Closed walks for free fermions on an infinite decorated chain of five sites per cell

Each site has one fermion mode, and the number of particles is free. H is the sum of h over all shifts of the site numbers by multiples of 5. Enclose the ground-state energy per cell, e₀, for
  (a) h = (−2c₁†c₅ − c₂†c₃ − c₂†c₄ − c₃†c₅ − 2c₄†c₉ + h.c.) + 2c₂†c₂ + c₄†c₄
  (b) h = (−2c₁†c₅ − 2c₂†c₃ − c₂†c₄ + c₃†c₅ − 2c₄†c₉ + h.c.) + c₁†c₁ + c₂†c₂
  (c) h = (−2c₁†c₅ − 2c₂†c₃ − 2c₂†c₄ + c₃†c₅ + c₄†c₉ + h.c.) − c₁†c₁ − c₂†c₂ + c₃†c₃ − c₄†c₄ + c₅†c₅

Bounds, including intermediate ones, are rounded outwards (lower ones down, upper ones up). Percentages come from the rounded numbers as printed.

(a) Let T be the one-particle matrix, with traces per cell. Filling its negative levels gives e₀ = (tr T − S)/2, with S = tr |T|. S is bounded through the traces of powers of T, which are sums over closed walks. Here tr T = 3. Applied to each site's unit vector, T, T² and T³ give the nonzero amplitudes (with × marking repeats)
  site 1: {−2}, {2, 4}, {−10, −2}
  site 2: {−1 ×2, 2}, {−3, −2, 1, 2 ×2, 6}, {−17, −7, −4 ×2, −2 ×3, 2, 8 ×2, 17}
  site 3: {−1 ×2}, {−2, 1, 2 ×2}, {−7, −6, −2 ×2, 2, 3}
  site 4: {−2 ×2, −1, 1}, {−4 ×2, −3, 1, 2 ×2, 4 ×2, 10}, {−34 ×2, −17, −8 ×2, −4 ×2, −2 ×2, −1, 3, 8 ×2, 12 ×2, 29}
  site 5: {−2, −1}, {1, 5}, {−10, −6, −1, 2}
Their squared norms add up to tr T² = 4 + 6 + 2 + 10 + 5 = 27, tr T⁴ = 20 + 58 + 13 + 182 + 26 = 299 and tr T⁶ = 104 + 803 + 106 + 4036 + 141 = 5190. By Hölder's inequality, √((tr T²)³/tr T⁴) ≤ S ≤ √(n tr T²) for n sites. That is √(27³/299) ≤ S ≤ √(5·27), or 8.1135 ≤ S ≤ 11.6190.

By the rows' sums of absolute values, every level has a size x between 0 and 6. Sum over the levels a polynomial that is nonnegative there, and whose only odd power is x:
  (x − 2)²(6 − x)(x + 10) = −x⁴ + 72x² − 256x + 240, so S ≤ (−299 + 72·27 + 240·5)/256 = 2845/256 ≤ 11.1133
  (x² − 6x + 7)²(x² + 12x + 43) = x⁶ − 51x⁴ + 1191x² − 3024x + 2107, so S ≤ (5190 − 51·299 + 1191·27 + 2107·5)/3024 ≤ 10.7914
  x(x − 3)²(6 − x)(2x² + 24x + 81) = −2x⁶ + 117x⁴ − 2349x² + 4374x, so S ≥ (2·5190 − 117·299 + 2349·27)/4374 = 6470/729 ≥ 8.8751
Finally, e₀ = (3 − S)/2.

Hence −3.8957 ≤ e₀ ≤ −2.9375, a gap of 22% of the upper bound's depth below the spectrum's mean (at 3/2). A grid of wavevectors gives −3.537 (uncertified).

(b) Here tr T = 2. Applied to each site's unit vector, T, T² and T³ give the nonzero amplitudes
  site 1: {−2, 1}, {−2 ×2, 5}, {−12, −2, 4, 9}
  site 2: {−2, −1, 1}, {−2 ×2, −1, 2 ×2, 6}, {−14 ×2, −4 ×2, −2 ×3, 2 ×2, 4, 11}
  site 3: {−2, 1}, {−2 ×2, 2, 5}, {−14, −4 ×2, −2, 2, 4, 9}
  site 4: {−2 ×2, −1}, {−1, 2 ×3, 4 ×2, 9}, {−28 ×2, −14, −8 ×2, −4 ×4, 1, 2 ×4}
  site 5: {−2, 1}, {−2 ×2, 5}, {−12, −2, 2, 4, 9}
So tr T² = 5 + 6 + 5 + 9 + 5 = 30, tr T⁴ = 33 + 53 + 37 + 126 + 33 = 282 and tr T⁶ = 245 + 581 + 333 + 1973 + 249 = 3381. By Hölder's inequality, √(30³/282) ≤ S ≤ √(5·30), or 9.7849 ≤ S ≤ 12.2475.

Now x ≤ 5:
  (x − 2)²(5 − x)(x + 9) = −x⁴ + 57x² − 196x + 180, so S ≤ (−282 + 57·30 + 180·5)/196 = 582/49 ≤ 11.8776
  (x² − 6x + 8)²(x² + 12x + 44) = x⁶ − 48x⁴ + 1200x² − 3456x + 2816, so S ≤ (3381 − 48·282 + 1200·30 + 2816·5)/3456 ≤ 11.5524
  x(x − 3)²(5 − x)(11x² + 121x + 384) = −11x⁶ + 518x⁴ − 9531x² + 17280x, so S ≥ (11·3381 − 518·282 + 9531·30)/17280 ≥ 10.2456
Finally, e₀ = (2 − S)/2.

Hence −4.7762 ≤ e₀ ≤ −4.1228, a gap of 13% of the upper bound's depth below the spectrum's mean (at 1). A grid of wavevectors gives −4.632.

(c) Here tr T = −1. Applied to each site's unit vector, T, T² and T³ give the nonzero amplitudes
  site 1: {−2, −1}, {−2, 5}, {−12, −5, −2, 4}
  site 2: {−2 ×2, −1}, {−2 ×3, 4, 9}, {−26, −20, −17, −2 ×3, 4 ×3, 6 ×2}
  site 3: {−2, 1 ×2}, {−2, 2, 4, 6}, {−20, −4, −2, 4 ×2, 8, 12}
  site 4: {−2, −1, 1 ×2}, {−2 ×4, 1 ×2, 4 ×2, 7}, {−26, −19, −4, −3 ×2, −2 ×2, 1 ×2, 4 ×3, 6 ×2, 14 ×2}
  site 5: {−2, 1 ×2}, {−2, 2, 6}, {−12, −2, 4, 8, 12}
So tr T² = 5 + 9 + 6 + 7 + 6 = 33, tr T⁴ = 29 + 109 + 60 + 99 + 44 = 341 and tr T⁶ = 189 + 1497 + 660 + 1593 + 372 = 4311. By Hölder's inequality, √(33³/341) ≤ S ≤ √(5·33), or 10.2658 ≤ S ≤ 12.8453.

Now x ≤ 5:
  (2x − 5)²(5 − x)(x + 10) = −4x⁴ + 275x² − 1125x + 1250, so S ≤ (−4·341 + 275·33 + 1250·5)/1125 ≤ 12.4098
  (x² − 6x + 8)²(x² + 12x + 44) = x⁶ − 48x⁴ + 1200x² − 3456x + 2816, so S ≤ (4311 − 48·341 + 1200·33 + 2816·5)/3456 ≤ 12.0437
  x(x − 3)²(5 − x)(11x² + 121x + 384) = −11x⁶ + 518x⁴ − 9531x² + 17280x, so S ≥ (11·4311 − 518·341 + 9531·33)/17280 ≥ 10.7237
Finally, e₀ = (−1 − S)/2.

Hence −6.5219 ≤ e₀ ≤ −5.8618, a gap of 12% of the upper bound's depth below the spectrum's mean (at −1/2). A grid of wavevectors gives −6.313.